Testing a trial state with one node for a Hulthén potential with exponential terms

A particle in three dimensions has H = −∇² + V with V = −6/(e^r − 1) − 16e^(−2r) (ħ²/2m = 1). E₀ < E₁ < … are its levels among s states. On u = rψ, with u(0) = 0, H acts as −u″ + Vu. Put z = 1 − e^(−r) ∈ (0, 1), so that z′ = 1 − z and V = −6/z − 10 + 32z − 16z². The state u = (z − 2/5)φ with φ = z e^(−3r) has as many nodes as the eigenfunction of E₁, and mean energy C. Prove or refute the claim E₁ ≤ C.

Bounds are rounded outwards (lower ones down, upper ones up), and C is rounded towards E₁. Gaps and percentages come from the rounded numbers as printed.

The variational principle covers the trial state only if it is orthogonal to the exact lowest state. Here u′/φ = −2/(5z) + 18/5 − 5z. Averaging over the normalized φ², ⟨zⁿ⁺¹⟩/⟨zⁿ⟩ = (n + 3)/(n + 9), so ⟨1/z²⟩ = 28, ⟨1/z⟩ = 4, ⟨z⟩ = 1/3, ⟨z²⟩ = 2/15, ⟨z³⟩ = 2/33 and ⟨z⁴⟩ = 1/33. Then
  norm = ⟨4/25 − 4z/5 + z²⟩ = 4/25 − 4/15 + 2/15 = 2/75
  kinetic = ⟨4/(25z²) − 72/(25z) + 424/25 − 36z + 25z²⟩ = 112/25 − 288/25 + 424/25 − 12 + 10/3 = 94/75
  potential = ⟨−24/(25z) + 16/5 + 178z/25 − 954z²/25 + 224z³/5 − 16z⁴⟩ = −96/25 + 16/5 + 178/75 − 636/125 + 448/165 − 16/33 = −1546/1375
so C = (94/75 − 1546/1375)/(2/75) = 266/55 > 4.83.

The Hulthén potential V₀ = −10/z has levels eₙ = −(10 + (n + 1)²)²/(2n + 2)² while (n + 1)² < 10, and a continuum from −10. Since
  z(V − V₀ − 10) = 4 − 20z + 32z² − 16z³ = 16(1 − z)(z − 1/2)² ≥ 0
min–max gives E₁ ≥ −49/4 + 10 = −9/4.

A second Ritz value is always an upper bound. Take φ = z e^(−r) and the orthogonal χ = (z − 3/5)φ. Matrix elements are taken as (g, Hh) = ∫(g′h′ + Vgh). Averaging over the normalized φ², ⟨zⁿ⁺¹⟩/⟨zⁿ⟩ = (n + 3)/(n + 5), so ⟨1/z²⟩ = 6, ⟨1/z⟩ = 2, ⟨z⟩ = 3/5, ⟨z²⟩ = 2/5, ⟨z³⟩ = 2/7 and ⟨z⁴⟩ = 3/14. Then
  (φ, Hφ) = ⟨1/z² − 10/z − 6 + 32z − 16z²⟩ = 6 − 20 − 6 + 96/5 − 32/5 = −36/5
  (φ, Hχ) = ⟨−3/(5z²) + 8/z − 47/5 − 116z/5 + 208z²/5 − 16z³⟩ = −18/5 + 16 − 47/5 − 348/25 + 416/25 − 32/7 = 201/175
  (χ, Hχ) = ⟨9/(25z²) − 6/z + 436/25 − 42z/25 − 1129z²/25 + 256z³/5 − 16z⁴⟩ = 54/25 − 12 + 436/25 − 126/125 − 2258/125 + 512/35 − 24/7 = −34/125
  ‖χ‖² = ⟨9/25 − 6z/5 + z²⟩ = 9/25 − 18/25 + 2/5 = 1/25
The Ritz values solve (E + 36/5)(E + 34/5) = 40401/1225, so E₀ ≤ −7 − √((1/5)² + 40401/1225) = −7 − √1618/7 < −12.74 and E₁ ≤ −7 + √((1/5)² + 40401/1225) = √1618/7 − 7 < −1.25. That is less than C, so the claim is true here.

So −2.25 ≤ E₁ ≤ −1.25, a gap of 8.1% of the spacing E₁ − E₀ (12.3). Numerically (uncertified) E₁ ≈ −1.307. On the same scale the lower bound misses it by 7.7%, and the upper by 0.46%.